Temple and Lehmann bounds for a power-law potential in two dimensions, |m| = 1

In the continuum in two dimensions, H = −∇² + V(r) (ħ = 1, mass ½), with V(r) = r^(5/3). Bound the lowest level E with |m| = 1, using N-term polynomials in r times r^(3/2) e^(−1.25r) or in r² times r^(3/2) e^(−0.4r²) as reduced radial functions. Errors are relative to the kinetic energy.

Bounds are rounded outwards (lower ones down, upper ones up), and Temple's parameter ρ is rounded down. Errors and the gap come from the printed numbers.

Temple's bound, E ≥ ⟨H⟩ − σ²/(ρ − ⟨H⟩) with σ² = ⟨H²⟩ − ⟨H⟩², follows from (H − E)(H − ρ) ≥ 0. It needs a ρ above ⟨H⟩ and no higher than the rest of this sector's spectrum. Interval arithmetic shows V + 0.75/r² ≥ 27.3135 + 0.02053056/sinh²(0.17r) − 27.053579 sech²(0.17r). That Pöschl–Teller potential, a constant plus α²s(s − 1)/sinh²(αr) − α²b(b + 1) sech²(αr) with α = 0.17, s = 1.48 and b = 30.1, adds −α²(b − s − 2n)² to that constant for n nodes. It therefore has its second level at 27.3135 − (0.17·26.62)² ≈ 6.834, so take ρ = 6.8. For reference, node counting gives 3.67306078 < E < 3.67306079, with a kinetic energy near 1.67. The tables give the N-term Ritz upper bound, that state's variance and Temple bound, and Lehmann's lower bound. Brackets give errors from the middle of the node count's interval.

For u = r^(3/2) e^(−1.25r), Hu/u = 3.75/r − 1.5625 + r^(5/3). ⟨1/r⟩ = 5/6 ≈ 0.833333 and ⟨r^(5/3)⟩ ≈ 2.48471, so ⟨H⟩ ≈ 4.04721. The square is 14.0625/r² − 11.71875/r + 2.44140625 + 7.5r^(2/3) − 3.125r^(5/3) + r^(10/3), so ⟨H²⟩ ≈ 14.6484 − 9.7656 + 2.4414 + 9.9832 − 7.7647 + 10.6530 ≈ 20.196 and σ² ≈ 3.816. Temple subtracts 3.816/2.753 ≈ 1.386.
With u normalized and ru added, the matrices of 1, H and H² are S ≈ [[1, 1.6], [1.6, 3.2]], H ≈ [[4.04721, 6.88202], [6.88202, 17.0187]] and G ≈ [[20.1957, 34.5025], [34.5025, 115.846]]. From the unrounded entries, Ritz's equation is λ² − 12.4177λ + 33.6191 ≈ 0. Lehmann's bound, the best Temple bound in the span, is the root below ρ of det(G − ρH − λ(H − ρS)), here λ² − 21.7955λ + 51.8537 ≈ 0.
N | Ritz | its σ² | its Temple bound | Lehmann
1 | 4.05 (23%) | 3.82 | 2.66 (61%) | 2.66 (61%)
2 | 3.989 (19%) | 4.58 | 2.35 (79%) | 2.71 (58%)
3 | 3.81 (8.2%) | 1.59 | 3.27 (24%) | 3.50 (10%)
4 | 3.696 (1.4%) | 0.494 | 3.53 (8.6%) | 3.619 (3.2%)
6 | 3.685 (0.71%) | 0.348 | 3.57 (6.2%) | 3.648 (1.5%)
8 | 3.67374 (0.041%) | 0.0382 | 3.661 (0.72%) | 3.6692 (0.23%)
At N = 8 (0.1 s), the Ritz state's innermost 1% of probability carries 58% of σ², and its outermost 1% carries 28%.

For u = r^(3/2) e^(−0.4r²), Hu/u = 3.2 + r^(5/3) − 0.64r². ⟨r^(5/3)⟩ ≈ 2.07697153 and ⟨r²⟩ = 5/2 = 2.5, so ⟨H⟩ ≈ 3.67697153. The square is 10.24 + 6.4r^(5/3) − 4.096r² + r^(10/3) − 1.28r^(11/3) + 0.4096r⁴, so ⟨H²⟩ ≈ 10.240000 + 13.292618 − 10.240000 + 5.819684 − 9.415604 + 3.840000 ≈ 13.536698 and σ² ≈ 0.016578. Temple subtracts 0.016578/3.1230 ≈ 0.005308.
Adding r²u gives S ≈ [[1, 2.5], [2.5, 9.375]], H ≈ [[3.67697, 9.35594], [9.35594, 45.2472]] and G ≈ [[13.5367, 35.5584], [35.5584, 240.487]]. From the unrounded entries, Ritz's equation is λ² − 10.54052λ + 25.22851 ≈ 0. Lehmann's is λ² − 10.81915λ + 26.24318 ≈ 0.
N | Ritz | its σ² | its Temple bound | Lehmann
1 | 3.6770 (0.24%) | 0.0166 | 3.6716 (0.087%) | 3.6716 (0.087%)
2 | 3.6743 (0.074%) | 0.00826 | 3.6716 (0.087%) | 3.6716 (0.087%)
3 | 3.67319 (0.0077%) | 0.00132 | 3.67276 (0.018%) | 3.67279 (0.016%)
4 | 3.673091 (0.0018%) | 0.000423 | 3.67295 (0.0066%) | 3.67295 (0.0066%)
6 | 3.6730642 (0.00020%) | 0.0000741 | 3.673040 (0.0012%) | 3.673040 (0.0012%)
8 | 3.67306153 (0.000045%) | 0.0000223 | 3.6730543 (0.00039%) | 3.6730543 (0.00039%)
At N = 8 (0.1 s), the Ritz state's innermost 1% of probability carries 38% of σ², and its outermost 1% carries 14%. The node count's ρ = 6.86 would take Lehmann's bound to 3.6730545 (0.00038%).

With ρ = 6.8, the tables give at best 3.6730543 ≤ E ≤ 3.67306153, a gap of 0.00043%.